Where Temple's bound loses for ¹Σ⁺, ³Σ⁺ and ³Π in LiHeH₂⁵⁺ (line with spacings R, 2R and R, R = 1.25 bohr)

Two electrons move in the continuum around fixed nuclei: Li, He, H(1) and H(2) lie on a line in that order, with spacings R, 2R and R, where R = 1.25. In atomic units Ĥ = h₁ + h₂ + 1/r₁₂, with h = −∇²/2 − 3/r_Li − 2/r_He − 1/r_H(1) − 1/r_H(2). Energies omit the nuclear repulsion, 1/1.25 + 6/1.25 + 2/2.5 + 2/3.75 + 3/3.75 + 3/5 ≈ 8.333. The point group is C∞v, of whose rotations about the z axis only multiples of 45° are used to sort the states. In each of the sectors ¹Σ⁺ (totally symmetric), ³Σ⁺ and ³Π (transforming like x), the levels are E₀ ≤ E₁ ≤ …, with each multiplet counted once. How is a trial function's residual spread over kinetic energy, and what does weighting it gain?

Bounds are rounded outwards (lower ones and ρ down, upper ones up), and gaps and percentages come from the printed numbers. Gaps, w and w·m are rounded up, and shares of ‖r‖² down.

Certified lower bounds on the levels of h include −6.668 (1σ), −4.672 (2σ), −2.934 (1π), −2.833 (3σ), −2.482 (4σ), −2.055 (2π) and −1.660 (3π). Their sums bound the levels of Ĥ, as the repulsion is positive. Bazley's projection, 1/r₁₂ ≥ (Q r₁₂ Q)⁻¹ with Q spanned by the pairs of 39 orbitals, restores part of it:

sector | some low configurations without repulsion | Bazley's E₀ ≥ | Bazley's E₁ ≥
¹Σ⁺ | (1σ)² −13.336, 1σ 2σ −11.340, 1σ 3σ −9.501 | −11.863 | −10.298
³Σ⁺ | 1σ 2σ −11.340, 1σ 3σ −9.501, 1σ 4σ −9.150 | −10.583 | −9.197
³Π | 1σ 1π −9.602, 1σ 2π −8.723, 1σ 3π −8.328 | −8.902 | −8.278

For a normalized ψ of K symmetrized correlated Gaussians, λ = ⟨Ĥ⟩ is an upper bound and r = (Ĥ − λ)ψ is the residual. If λ < ρ ≤ E₁, then (Ĥ − E₀)(Ĥ − ρ) ≥ 0, which gives Temple's E₀ ≥ λ − ‖r‖²/(ρ − λ). Even with half its kinetic energy, h is certified to stay above −13.1. So with T the electrons' kinetic energy and any s > 0, Ĥ + c ≥ (T + s)/2 for c = 26.2 + s/2. Dividing the product by Ĥ + c discounts the residual's short wavelengths, and gives the weighted bound E₀ ≥ λ − μ(ρ + c)/(ρ − λ) for a certified μ ≥ 2⟨r|(T + s)⁻¹|r⟩. Both norms are rounded up far enough to cover the rounding of λ.

Both norms come from m(t) = ⟨r|exp(−tT)|r⟩, in which kinetic energies above about 1/t are damped: ‖r‖² = m(0), and μ must be at least 2∫exp(−st)m(t)dt over t > 0. That integrand is convex, so trapezoids overestimate it, and any μ ≥ Σ w·m will do. The weight w is exp(−st) times the lengths of the intervals beside t, with 2/s for the unbounded one. Each sector's first table has m for several bases, and that sum for the largest, all rounded up. Its second compares some smaller bases' gaps with their error, estimated by the height δ of their λ above the best one.

¹Σ⁺ has ρ = −10.298, s = 5 and c = 28.7:

t | m, K = 16 | m, K = 64 | m, K = 256 | w | w·m
0 | 9.33 | 2.03 | 0.311 | 2.00×10⁻⁷ | 6.22×10⁻⁸
2×10⁻⁷ | not computed | not computed | 0.0470 | 1.00×10⁻⁶ | 4.70×10⁻⁸
1×10⁻⁶ | not computed | not computed | 0.00740 | 4.80×10⁻⁶ | 3.56×10⁻⁸
5×10⁻⁶ | not computed | 0.550 | 0.00204 | 1.90×10⁻⁵ | 3.88×10⁻⁸
2×10⁻⁵ | not computed | 0.193 | 0.000829 | 9.50×10⁻⁵ | 7.88×10⁻⁸
0.0001 | 3.06 | 0.0555 | 0.000314 | 0.000480 | 1.51×10⁻⁷
0.0005 | 1.24 | 0.0156 | 0.000111 | 0.00190 | 2.11×10⁻⁷
0.002 | 0.493 | 0.00493 | 4.00×10⁻⁵ | 0.00941 | 3.77×10⁻⁷
0.01 | 0.122 | 0.00117 | 9.03×10⁻⁶ | 0.0457 | 4.13×10⁻⁷
0.05 | 0.0240 | 0.000205 | 1.26×10⁻⁶ | 0.148 | 1.87×10⁻⁷
0.2 | 0.00370 | 3.07×10⁻⁵ | 1.64×10⁻⁷ | 0.203 | 3.33×10⁻⁸

The sum is at most 1.64×10⁻⁶. With μ = 1.64×10⁻⁶ and λ = −11.7457423 the gap is 1.64×10⁻⁶·18.402/1.4477423 ≤ 0.0000209, against Temple's 0.311/1.4477423 ≤ 0.215. So E₀ ∈ [−11.7457632, −11.7457423].

K | λ | δ | ‖r‖² | μ | Temple gap/δ | weighted gap/δ
1 | −10.799 | 0.947 | 38.2 | 1.40 | 81 | 54
2 | −11.379 | 0.367 | 34.8 | 0.513 | 88 | 24
4 | −11.592 | 0.154 | 26.2 | 0.250 | 131 | 23
8 | −11.707 | 0.0387 | 17.2 | 0.0820 | 315 | 28
32 | −11.7446 | 0.00114 | 4.82 | 0.00271 | 2923 | 30

³Σ⁺ has ρ = −9.197, s = 5 and c = 28.7:

t | m, K = 16 | m, K = 64 | m, K = 256 | w | w·m
0 | 7.83 | 1.57 | 0.274 | 1.00×10⁻⁶ | 2.74×10⁻⁷
1×10⁻⁶ | not computed | not computed | 0.0103 | 5.00×10⁻⁶ | 5.15×10⁻⁸
5×10⁻⁶ | not computed | not computed | 0.00334 | 1.90×10⁻⁵ | 6.35×10⁻⁸
2×10⁻⁵ | not computed | 0.200 | 0.00130 | 9.50×10⁻⁵ | 1.24×10⁻⁷
0.0001 | 2.54 | 0.0603 | 0.000468 | 0.000480 | 2.25×10⁻⁷
0.0005 | 0.990 | 0.0194 | 0.000177 | 0.00190 | 3.37×10⁻⁷
0.002 | 0.370 | 0.00670 | 7.17×10⁻⁵ | 0.00941 | 6.75×10⁻⁷
0.01 | 0.0958 | 0.00159 | 1.94×10⁻⁵ | 0.0457 | 8.87×10⁻⁷
0.05 | 0.0212 | 0.000303 | 3.01×10⁻⁶ | 0.148 | 4.46×10⁻⁷
0.2 | 0.00327 | 4.21×10⁻⁵ | 3.28×10⁻⁷ | 0.203 | 6.66×10⁻⁸

The sum is at most 3.15×10⁻⁶. With μ = 3.15×10⁻⁶ and λ = −10.5593012 the gap is 3.15×10⁻⁶·19.503/1.3623012 ≤ 0.0000451, against Temple's 0.274/1.3623012 ≤ 0.202. So E₀ ∈ [−10.5593463, −10.5593012].

K | λ | δ | ‖r‖² | μ | Temple gap/δ | weighted gap/δ
2 | −10.130 | 0.429 | 30.5 | 0.636 | 76 | 31
4 | −10.435 | 0.124 | 22.5 | 0.200 | 147 | 25
8 | −10.521 | 0.0383 | 14.9 | 0.0667 | 294 | 26
32 | −10.5581 | 0.00120 | 4.48 | 0.00263 | 2743 | 31
64 | −10.55918 | 0.000121 | 1.57 | 0.000306 | 9525 | 36

³Π has ρ = −8.278, s = 10 and c = 31.2 (its Gaussians also reach ³Φ, which Bazley's bound puts above −7.748):

t | m, K = 16 | m, K = 64 | m, K = 256 | w | w·m
0 | 6.59 | 1.28 | 0.337 | 5.00×10⁻⁶ | 1.69×10⁻⁶
5×10⁻⁶ | not computed | not computed | 0.0208 | 2.00×10⁻⁵ | 4.16×10⁻⁷
2×10⁻⁵ | not computed | 0.178 | 0.00665 | 9.50×10⁻⁵ | 6.32×10⁻⁷
0.0001 | 2.29 | 0.0818 | 0.00213 | 0.000480 | 1.03×10⁻⁶
0.0005 | 0.714 | 0.0281 | 0.000783 | 0.00190 | 1.49×10⁻⁶
0.002 | 0.276 | 0.0120 | 0.000359 | 0.00932 | 3.35×10⁻⁶
0.01 | 0.0825 | 0.00423 | 0.000135 | 0.0435 | 5.88×10⁻⁶
0.05 | 0.0211 | 0.00102 | 3.29×10⁻⁵ | 0.116 | 3.82×10⁻⁶
0.2 | 0.00367 | 0.000167 | 5.39×10⁻⁶ | 0.0474 | 2.56×10⁻⁷

The sum is at most 1.86×10⁻⁵. With μ = 1.86×10⁻⁵ and λ = −8.880835 the gap is 1.86×10⁻⁵·22.922/0.602835 ≤ 0.000708, against Temple's 0.337/0.602835 ≤ 0.560. So E₀ ∈ [−8.881543, −8.880835].

K | λ | δ | ‖r‖² | μ | Temple gap/δ | weighted gap/δ
2 | −8.630 | 0.251 | 22.1 | 0.312 | 250 | 81
4 | −8.772 | 0.109 | 15.2 | 0.103 | 282 | 44
8 | −8.848 | 0.0328 | 10.7 | 0.0432 | 572 | 53

At most 2.72 m(t) of ‖r‖² can lie at kinetic energies T < 1/t, so the rest lies higher. That share is shown for the largest basis, using a lower bound on its ‖r‖². The table also gives the factors by which the error and the two norms fall as K grows, and the enclosure's width relative to the ionization energy (the ion's ground energy, from a separate trial function, less this level's upper bound: −6.660 + 11.745 = 5.085 for ¹Σ⁺, −6.660 + 10.559 = 3.899 for ³Σ⁺, −6.660 + 8.880 = 2.220 for ³Π).

sector | share of ‖r‖² | K | δ falls by | μ by | ‖r‖² by | width | seconds for the largest basis
¹Σ⁺ | 1 − 2.72·0.00740/0.310 ≥ 93% at T > 1000000 | 4 → 32 | 135 | 92 | 5.4 | 0.00041% | 39
³Σ⁺ | 1 − 2.72·0.0103/0.273 ≥ 89% at T > 1000000 | 8 → 64 | 317 | 218 | 9.5 | 0.0012% | 30
³Π | 1 − 2.72·0.0208/0.336 ≥ 83% at T > 200000 | 2 → 8 | 7.7 | 7.2 | 2.1 | 0.032% | 46